Eight impenetrable particles of unequal masses

Point particles of masses 1, 2, 1, 3, 1, 1, 1 and 4 keep that order in a hard box of length 1. H = −Σ(1/mᵢ)∂ᵢ², and ψ vanishes at every contact, so this is a billiard in an 8-simplex. Bound its ground energy E, in units of π².

Bounds are rounded outwards (lower ones down, upper ones up). Percentages come from the printed bounds.

Equal masses m are free fermions with E = 204/m, and adding mass lowers E, so 51 ≤ E ≤ 204.

Let s₀, …, s₈ be the gaps. Their product φ is positive, and its local energy Hφ/φ, whose minimum is a lower bound (Barta), is 2/(s₀s₁) + 1/(s₁s₂) + 2/(s₂s₃) + 2/(3s₃s₄) + 2/(s₄s₅) + 2/(s₅s₆) + 2/(s₆s₇) + 1/(2s₇s₈). Apply AM–GM with the weights (8, 3, 7, 3, 7, 5, 6, 4)/43. The resulting monomial is least at s = (8, 11, 10, 10, 10, 12, 11, 10, 4)/86, so π²E ≥ 8×43³/(4⁴·5⁵·6⁹·7¹⁴·8¹⁶·9³·10⁴⁰·11²²·12¹²·16⁴)^(1/43), or E ≥ 90.17.

Dropping the kinetic energy of every (k + 1)-th particle turns it into a wall that may stand anywhere. A block between walls costs e/length², and by Hölder the blocks together cost at least (Σ∛e)³. Unequal blocks are triangles and tetrahedra, certified by finite elements. Their e and all cube roots are rounded down.

k | frozen particles | blocks' masses and e | cost
1 | 1, 3, 5, 7 | (2) 1/2; (3) 1/3; (1) 1; (4) 1/4 | (0.793 + 0.693 + 1 + 0.629)³ ≥ 30.22
1 | 2, 4, 6, 8 | (1) 1; (1) 1; (1) 1; (1) 1 | (1 + 1 + 1 + 1)³ ≥ 64.00
2 | 1, 4, 7 | (2, 1) 3.643; (1, 1) 5; (4) 1/4 | (1.538 + 1.709 + 0.629)³ ≥ 58.23
2 | 2, 5, 8 | (1) 1; (1, 3) 3.111; (1, 1) 5 | (1 + 1.459 + 1.709)³ ≥ 72.40
2 | 3, 6 | (1, 2) 3.643; (3, 1) 3.111; (1, 4) 2.812 | (1.538 + 1.459 + 1.411)³ ≥ 85.64
3 | 1, 5 | (2, 1, 3) 7.924; (1, 1, 4) 9.474 | (1.993 + 2.115)³ ≥ 69.32
3 | 2, 6 | (1) 1; (1, 3, 1) 10.83; (1, 4) 2.812 | (1 + 2.212 + 1.411)³ ≥ 98.80
3 | 3, 7 | (1, 2) 3.643; (3, 1, 1) 10.12; (4) 1/4 | (1.538 + 2.163 + 0.629)³ ≥ 81.18
3 | 4, 8 | (1, 2, 1) 11.72; (1, 1, 1) 14 | (2.271 + 2.410)³ ≥ 102.5

Each particle moves in k of its k + 1 rows, so E ≥ 30.22 + 64.00 ≥ 94.22, E ≥ (58.23 + 72.40 + 85.64)/2 ≥ 108.1 and E ≥ (69.32 + 98.80 + 81.18 + 102.5)/3 ≥ 117.2. From above, try Πsᵃ, with a power a for each gap.

gap | adjacent Σ1/m | a | Σ(1/m)/(2a − 1) | mean s
s₀ | 1 | 5/4 | 2/3 | 3.5/35.5 = 0.099
s₁ | 1 + 1/2 = 3/2 | 3/2 | 3/4 | 4/35.5 = 0.113
s₂ | 1/2 + 1 = 3/2 | 3/2 | 3/4 | 4/35.5 = 0.113
s₃ | 1 + 1/3 = 4/3 | 3/2 | 2/3 | 4/35.5 = 0.113
s₄ | 1/3 + 1 = 4/3 | 3/2 | 2/3 | 4/35.5 = 0.113
s₅ | 1 + 1 = 2 | 7/4 | 4/5 | 4.5/35.5 = 0.127
s₆ | 1 + 1 = 2 | 7/4 | 4/5 | 4.5/35.5 = 0.127
s₇ | 1 + 1/4 = 5/4 | 3/2 | 5/8 | 4/35.5 = 0.113
s₈ | 1/4 | 1 | 1/4 | 3/35.5 = 0.085

With Σ(2a + 1) = 35.5 and the fourth column's sum, Dirichlet's integral gives π²E ≤ 34.5×33.5×(239/40)/4. A polynomial factor improves on it:

degree | terms | E ≤ | excess over 117.2 | time
0 | 1 | 175.0 | 49% | 4 ms
1 | 9 | 171.9 | 47% | 5 ms
2 | 45 | 159.8 | 36% | 7 ms
3 | 165 | 156.3 | 33% | 30 ms

So 117.2 ≤ E ≤ 156.3, where the lower bound is that of k = 3. The last trial state has the mean gaps (0.101, 0.116, 0.117, 0.113, 0.114, 0.130, 0.130, 0.111, 0.068).